A two-dimensional donor in a magnetic field, with a flux line: moment bounds

In effective atomic units H = ½(p + A)² − 1/r in the continuum plane, with A_φ = 0.1r + 0.25/r and no spin. Enclose E, the lowest level that goes as e^(imφ) with m = −2 and vanishes at the origin.

Bounds are rounded outwards (lower ones down, upper ones up). Gaps and percentages come from the printed numbers.

The radial potential is (49/32)/r² − 1/r − 0.175 + 0.005r². Without the charge, the lowest radial function is g = r^(7/4) exp(−0.05r²), at 0.1. Write E = 0.1 − b. Then b > 0, and dropping the r² term gives b ≤ 1211/3240.

The true radial function ψ is positive, so μⱼ = ∫rʲgψ dr are moments of a positive measure. Testing the equation against rʲg gives (b + 0.1j)μⱼ₊₁ = μⱼ + ½j(j + 7/2)μⱼ₋₁. From μ₀ = 1,
  μ₁ = 1/b
  μ₂ = (μ₁ + (9/4)μ₀)/(b + 0.1) = (20 + 45b)/[2b(1 + 10b)]
  μ₃ = (μ₂ + (11/2)μ₁)/(b + 0.2) = (155 + 775b)/[2b(1 + 10b)(1 + 5b)]
  μ₄ = (μ₃ + (39/4)μ₂)/(b + 0.3) = (7000 + 43775b + 43875b²)/[4b(1 + 10b)(1 + 5b)(3 + 10b)]
  μ₅ = (μ₄ + 15μ₃)/(b + 0.4) = (104750 + 800125b + 1381875b²)/[4b(1 + 10b)(1 + 5b)(3 + 10b)(2 + 5b)]
  μ₆ = (μ₅ + (85/4)μ₄)/(b + 0.5) = (1609000 + 13617250b + 31590625b² + 18646875b³)/[8b(1 + 10b)(1 + 5b)(3 + 10b)(2 + 5b)(1 + 2b)]

So every Hankel determinant of the moments is positive. Each is cleared of positive factors here, and solved within the interval left so far.
  μ₀μ₂ − μ₁²: −2 + 45b² > 0, so b ≥ 0.21081.
  μ₁μ₃ − μ₂²: −18 + 260b − 405b² > 0, which gains nothing at this precision.
  3×3, from μ₀ to μ₄: −8 + 360b − 3310b² + 415b³ + 30375b⁴ > 0, so b ≥ 0.24961.
  3×3, from μ₁ to μ₅: 116 − 57240b + 763570b² − 223075b³ − 6652125b⁴ > 0, so b ≤ 0.27261.
  4×4, from μ₀ to μ₆: −6896 + 309408b + 877400b² + 38013880b³ − 117365400b⁴ − 1161547200b⁵ + 527692125b⁶ + 9357311250b⁷ + 10217390625b⁸ > 0, so b ≥ 0.25671.

To illustrate, take b a little off the final result. At b = 0.256, μ₁ to μ₆ are 3.906250, 17.29284, 85.03775, 456.1923, 2639.876 and 16314.76, and the matrix from μ₀ has pivots 1.00, 2.03, 6.80 and −41. At b = 0.26, μ₁ to μ₇ are 3.84615, 16.9338, 82.7991, 442.684, 2552.53, 15736.3 and 102888, and the matrix from μ₁ has pivots 3.85, 8.24, 29.4 and −280. So both are excluded.

Exact root isolation continues this, with abs(b) taken at the last upper bound:
last moment | degree in b | b ≥ | b ≤ | gap/abs(b) | seconds
μ₂ | 2 | 0.21 | 0.38 | 0.66 | <0.001
μ₃ | 2 | 0.21 | 0.38 | 0.66 | <0.001
μ₄ | 4 | 0.24 | 0.38 | 0.54 | 0.001
μ₅ | 4 | 0.249 | 0.273 | 0.093 | 0.002
μ₆ | 8 | 0.256 | 0.273 | 0.066 | 0.003
μ₇ | 10 | 0.2567 | 0.2589 | 0.0085 | 0.004
μ₈ | 15 | 0.2576 | 0.2589 | 0.0050 | 0.01
μ₉ | 17 | 0.25765 | 0.25785 | 7.8e-4 | 0.01
μ₁₀ | 24 | 0.257753 | 0.257849 | 3.7e-4 | 0.02
μ₁₁ | 27 | 0.257753 | 0.257771 | 7.0e-5 | 0.04
μ₁₂ | 35 | 0.2577630 | 0.2577709 | 3.1e-5 | 0.07
μ₁₃ | 38 | 0.2577630 | 0.2577646 | 6.2e-6 | 0.1
μ₁₄ | 48 | 0.25776393 | 0.25776459 | 2.6e-6 | 0.2
So −0.15776459 ≤ E ≤ −0.15776393. First-order theory gives b ≈ √0.1·Γ(9/4)/Γ(11/4) ≈ 0.2228, which understates the binding by 14%.